Weighted clusters for a compass–Γ-type model on the hexagonal close-packed lattice, K = (1, 1), Γ = −0.3

Spins 1/2 with Pauli matrices σ = (X, Y, Z) sit on the infinite hexagonal close-packed lattice. Its 3D cell has two sites (A1, A2), and A1(1,0,0) is A1 shifted by (1,0,0) cells. Each cell's twelve bonds form two symmetry classes:
class 1, K₁ = 1: x-bonds A1–A1(1,0,0), A1–A1(0,1,0), A1–A1(1,1,0); y-bonds A2–A2(1,0,0), A2–A2(0,1,0), A2–A2(1,1,0) (in a layer, making sheets)
class 2, K₂ = 1: x-bonds A1–A2(0,0,1), A1–A2(−1,0,1), A1–A2(0,1,1); y-bonds A1–A2, A1–A2(−1,0,0), A1–A2(0,1,0) (between layers, making a connected net)
H = Σ K σᵞᵢσᵞⱼ + Γ Σ (σᵅᵢσᵝⱼ + σᵝᵢσᵅⱼ) counts each bond once, with Γ = −0.3. Here γ is the bond's own axis, and α and β are the other two. Bound the ground-state energy per site, e.

Bounds are rounded outwards (lower ones down, upper ones up). Unless stated otherwise, gaps and percentages come from the printed numbers.

Let k₁, k₂ be the means of ⟨σᵞσᵞ⟩ over each class and g₁, g₂ those of ⟨σᵅσᵝ + σᵝσᵅ⟩ over each class. Then e = 3k₁ + 3k₂ − 0.9 g₁ − 0.9 g₂. A symmetry that permutes the bonds' axes permutes X, Y and Z with them, by a rotation that includes time reversal if the permutation is odd. One bond is diagonal in Bell states, with levels −1, −1, 1.6, 0.4. Term by term, e ≥ −6 × 1 = −6.0000.

Any state bounds e from above. These repeat a unit along the given cell vectors, perhaps with commuting or disjoint gates on top, so that interval arithmetic can evaluate them on the infinite lattice.
optimized unit | repeated by | e ≤
six unentangled spins | (1,2,0) (1,1,−1) (1,−1,0) | −1.4954
two spins with 12 commuting gates exp(−iθSᶻSᶻ), one a bond, in local axes | (1,0,0) (0,1,0) (0,0,1) | −1.6162
one 16-site cluster | (2,0,0) (1,2,−1) (0,2,1) | −1.5731
one 16-site cluster joined by four 4-site gates | (2,0,0) (1,2,−1) (0,2,1) | −1.6106

For Anderson's cluster bound, spread one cell's total couplings, 6 for k₁, 6 for k₂, −1.8 for g₁ and −1.8 for g₂, over the matching terms in a cluster, to make an operator W. Averaged over its symmetry copies, ⟨W⟩ = 2e in the ground state, so e ≥ λ/2 for its lowest eigenvalue λ. The weights can be tuned, and other terms added with weights that cancel over equivalent places, since neither changes that average. These are five of 38 clusters tried with tuned weights, each the best trade-off of bound and simplicity in its size range, except IV, picked as a weaker contrast:
I, a triangle with two of its 22 neighbours: A1, A2, A1(1,0,0), A2(0,1,0), A2(1,1,0)
II, a tetrahedron with three of its 25 neighbours: A1, A1(1,0,0), A1(0,−1,0), A2(0,0,1), A1(−1,−1,0), A2(−1,0,1), A2(−1,−1,1)
III, a triangle with five of its 22 neighbours: A1, A2, A1(1,0,0), A1(0,−1,0), A2(0,1,0), A2(1,1,0), A2(1,0,0), A2(−1,0,0)
IV, A1 with six of its twelve neighbours and one further site: A1, A2, A2(−1,0,0), A2(0,1,0), A1(0,0,−1), A2(0,0,1), A2(−1,0,1), A2(0,1,1)
V, a tetrahedron with seven of its 25 neighbours: A1, A2, A1(1,0,0), A1(0,−1,0), A1(−1,−1,0), A2(−1,0,0), A2(−1,−1,0), A2(0,1,0), A2(0,−1,0), A2(1,0,0), A2(1,1,0)

The table has certified lower bounds on e, with the number of free weights in brackets. The gap is from a row's best bound to the best trial state's energy, relative to that energy's magnitude, 1.6162.
cluster | sites | bonds by class | equal weights | tuned weights | added pair terms | added four-site terms | gap | seconds
I | 5 | 4+4 | −2.6924 | −2.3437 (6) | −2.3048 (27) | −2.3028 (54) | 42% | 0.4
II | 7 | 8+7 | −2.2376 | −2.1774 (14) | −2.0821 (76) | not run | 29% | 2
III | 8 | 10+7 | −2.4742 | −2.1448 (16) | −2.0449 (95) | not run | 27% | 8
IV | 8 | 6+9 | −3.0416 | −2.3728 (6) | −2.1783 (36) | not run | 35% | 1
V | 11 | 17+11 | −2.2581 | −2.0680 (28) | not run | not run | 28% | 11
On III, tuned weights close 38% of the gap from −2.4742 and added pair terms 12%. The 7 sites of II beat the 8 of IV by 0.0962.

Number the sites of II from 1 to 7. Each row's terms share its weight evenly.
for | terms | equal weight | mean in a ground state of that W | tuned weight
k₁ | 1–2, 2–3 | 1.5 | −0.297 | 1.65
k₁ | 1–3 | 0.75 | −0.057 | 1.14
k₁ | 1–5, 3–5 | 1.5 | 0.056 | 1.55
k₁ | 4–6, 4–7 | 1.5 | −0.157 | 1.26
k₁ | 6–7 | 0.75 | −0.265 | 0.4
k₂ | 1–4, 3–4 | 12/7 | −0.309 | 2.4
k₂ | 1–6, 3–7 | 12/7 | −0.326 | 1.3
k₂ | 2–4 | 6/7 | −0.068 | 1.17
k₂ | 5–6, 5–7 | 12/7 | −0.564 | 1.13
g₁ | 1–2, 2–3 | −0.45 | 0.508 | −0.41
g₁ | 1–3 | −0.225 | 0.559 | −0.45
g₁ | 1–5, 3–5 | −0.45 | 0.393 | −0.54
g₁ | 4–6, 4–7 | −0.45 | 0.540 | −0.32
g₁ | 6–7 | −0.225 | 0.531 | −0.08
g₂ | 1–4, 3–4 | −18/35 | 0.479 | −0.47
g₂ | 1–6, 3–7 | −18/35 | 0.239 | −0.65
g₂ | 2–4 | −9/35 | 0.526 | −0.39
g₂ | 5–6, 5–7 | −18/35 | 0.243 | −0.29
Equal weights let k₂ be −0.564 on 5–6 but −0.068 on the equivalent 2–4. Tuning gives these two terms the weights 0.57 and 1.2, and both means become −0.282 in a mixture of the tuned W's lowest states. With these rounded weights, interval Cholesky factorization proves W ≥ −4.3550, so e ≥ −2.1775. The table's −2.1774 comes from a separate certificate, with the weights tuned to seven decimals.

That optimum still tells apart operators that the lattice makes equivalent. Added terms equalize the sets (a), (b) and (c) in turn, each the best of up to four tried, using 14 of the 62 further free weights.
set | added terms | mean just before its turn | weight
(a) | Z₁Z₂, Z₂Z₃ | 0.393 | 0.105
(a) | Z₁Z₃ | 0.452 | 0.236
(a) | Z₁Z₅, Z₃Z₅ | 0.278 | −0.516
(a) | Z₄Z₆, Z₄Z₇ | 0.430 | 0.026
(a) | Z₆Z₇ | 0.589 | 0.149
(b) | X₁Z₂, Z₂X₃ | −0.084 | −0.061
(b) | Z₁X₂, X₂Z₃ | −0.076 | −0.098
(b) | X₁Z₃, Z₁X₃ | −0.074 | −0.093
(b) | X₁Z₅, X₃Z₅ | −0.087 | −0.078
(b) | Z₁X₅, Z₃X₅ | −0.059 | −0.023
(b) | Y₄Z₆, Y₄Z₇ | 0.076 | 0.131
(b) | Z₄Y₆, Z₄Y₇ | 0.047 | 0.037
(b) | Y₆Z₇, Z₆Y₇ | 0.098 | 0.185
(c) | Y₁Y₄, Y₃Y₄ | 0.235 | 0.168
(c) | Y₁Y₆, Y₃Y₇ | 0.077 | −0.146
(c) | Y₂Y₄ | 0.233 | 0.047
(c) | Y₅Y₆, Y₅Y₇ | 0.113 | −0.069
The 18 earlier weights are now 2.356, 1.342, 0.747, 1.201, 0.354, 3.247, 0.56, 1.555, 0.638, −0.638, −0.4, −0.326, −0.395, −0.041, −0.809, −0.352, −0.364, −0.275. With this rounding, W ≥ −4.2429, so e ≥ −2.1215, a gain of 0.056. With unrounded weights, the three steps bring 59%, 27% and 14% of the gain. The table's −2.0821 comes from a separate certificate, with all 76 free weights tuned to seven decimals.

The best lower bound is the table's entry for III with added pair terms, whose certificate isn't printed. So −2.0449 ≤ e ≤ −1.6162, which is 0.1208 to 0.5495 below the unentangled state's −1.4954.
uncertified mean | optimum of cluster III | best trial state | difference × coefficient in e
k₁ | −0.2043 | −0.0405 | 0.4914
k₂ | −0.2760 | −0.1586 | 0.3522
g₁ | 0.3884 | 0.8183 | −0.3869
g₂ | 0.2825 | 0.3138 | −0.0282
The last column adds up to 0.4285, which differs from cluster III's gap of 0.4287 owing to rounding.

Retuning cluster III, without added terms, at other values of Γ gives these bounds, beside its uncertified means:
Γ | e ≥ | k₁ | k₂ | g₁ | g₂
−0.9 | −4.7113 | 0.04 | −0.13 | 0.91 | 0.74
−0.7 | −3.7454 | 0.01 | −0.16 | 0.87 | 0.70
−0.5 | −2.8461 | −0.05 | −0.20 | 0.78 | 0.62
−0.1 | −1.8371 | −0.28 | −0.31 | 0.14 | 0.13
0.1 | −1.8371 | −0.28 | −0.31 | −0.14 | −0.13
0.5 | −2.8461 | −0.05 | −0.20 | −0.78 | −0.62
Used as a trial state at another Γ, the original ground state has energy e + (3g₁ + 3g₂)(Γ + 0.3), which can't be below that row's bound. Since e ≤ −1.6162, Γ = 0.1 gives 3g₁ + 3g₂ ≥ (−1.8371 + 1.6162)/0.4 ≥ −0.553 and Γ = −0.9 gives 3g₁ + 3g₂ ≤ (−4.7113 + 1.6162)/(−0.6) ≤ 5.159.